Delsarte–Yudin bounds for 24 pure states on ℂP³ with the Riesz repulsion 1/√r

N = 24 pure states of a system with 4 levels act as classical particles. Unit vectors x and y have the distance r = √(1 − |⟨x,y⟩|²). The energy E sums 1/√r over all 276 pairs, and E₀ is its minimum.

Bounds are rounded outwards (lower ones down, upper ones up). Gaps come from the printed bounds.

With t = |⟨x,y⟩|², a pair has f(t) = 1/(1 − t)^(1/4). The zonal polynomials of ℂP³ are P₁ = (4t − 1)/3, P₂ = (15t² − 10t + 1)/6, P₃ = (56t³ − 63t² + 18t − 1)/10, P₄ = (210t⁴ − 336t³ + 168t² − 28t + 1)/15, … By the addition theorem, each structure factor S_k = 1 + (1/12) Σ_pairs P_k(t) is a sum of squares. For h = Σ c_k P_k,
E = 288 c₀ − 12 h(1) + Σ_pairs (f − h) + 12 Σ_(k≥1) c_k S_k,
so E₀ ≥ 288 c₀ − 12 h(1) if h ≤ f and c₁, c₂, … ≥ 0.

Where should h touch f? The uniform moments are ⟨t^j⟩ = 1/4, 1/10, 1/20, … If S₁ to S_m vanished, a particle's 23 partners would have Σ t^j = 24⟨t^j⟩ − 1 = 5, 7/5, 1/5, … up to j = m. Rule m, the Gauss or Radau quadrature for these sums, puts w partners at each root t of a polynomial. As f's derivatives are nonnegative, its Hermite interpolant there is an h ≤ f. Each has c_k ≥ 0, and proves E₀ ≥ 12 Σ w f. The last column is the rule's own 1 + Σ w P_(m+1)(t), which no real configuration can make negative. All entries are calculated from the unrounded t and w.
m | polynomial | t (w) | f(t) | lower bound | S_(m+1)
1 | 23t − 5 | 5/23 (23) | 1.063 | 293.442 | −0.78
2 | t(25t − 7) | 0 (5.14), 7/25 (17.86) | 1.000, 1.086 | 294.3412 | 1.1
At m = 3, 15t² + 5t − 2 has a root outside (0, 1). Rule 2 has S₄ = 1.6, S₅ = 0.36, S₆ = 1.3, S₇ = 0.99, S₈ = 0.97, and nothing negative up to k = 14, so by duality those degrees add nothing.

For an explicit h of degree 2, round the nodes to 0, 0.3, 0.3 (doubled where h is tangent). Calculated unrounded and shown to 6 decimals, f's divided differences are
order 0: 1, 1.093265, 1.093265
order 1: 0.310884, 0.390452
order 2: 0.265227
h = 1 + 0.310884t + 0.265227t(t − 0.3)
= 1 + 0.231316t + 0.265227t²
= 1.084352 + 0.3061 P₁ + 0.106091 P₂.
Here f − h = t(t − 0.3)² f⁽³⁾(ξ)/6 ≥ 0, h(1) = 1.496543 and E₀ ≥ 294.334.

The best of 1000 numerical descents has, numerically, 24 inequivalent sites, with t from 0.0003 to 0.370. Its verified energy gives 294.3412 ≤ E₀ ≤ 294.3967. Random positions average 301.091, so the correlation energy (the amount that the upper bound saves) is 6.694. Relative to the correlation energy, the gap is 14% at degree 1 and 0.83% at 2.

Of the remaining gap of 0.0555, Σ (f − h) supplies 96.4% (all shares are uncertified, and from unrounded values). Here the trial's pairs are assigned to the relaxed optimum's nearest shell in t:
r | partners, relaxed | partners, trial | share of gap
0.849 | 17.9 | 17.67 | 67.2%
1.000 | 5.14 | 5.33 | 29.2%
The S_k supply 3.6%. Forbidding P_k at degree 2 adds the last column to the relative gap. A 0 means zero within the solvers' tolerance.
k | c_k | relaxed S_k | trial S_k | share of gap | loss
1 | 0.303 | 0 | 2.4×10⁻⁵ | 0.2% | 274%
2 | 0.102 | 0 | 0.0015 | 3.4% | 13%

No slack term can exceed the gap, so a ground state has every r ≥ 0.55 (by interval bounds on the last f − h; the trial's least is 0.794) and S₁ ≤ 0.0555/(12c₁) ≤ 0.016.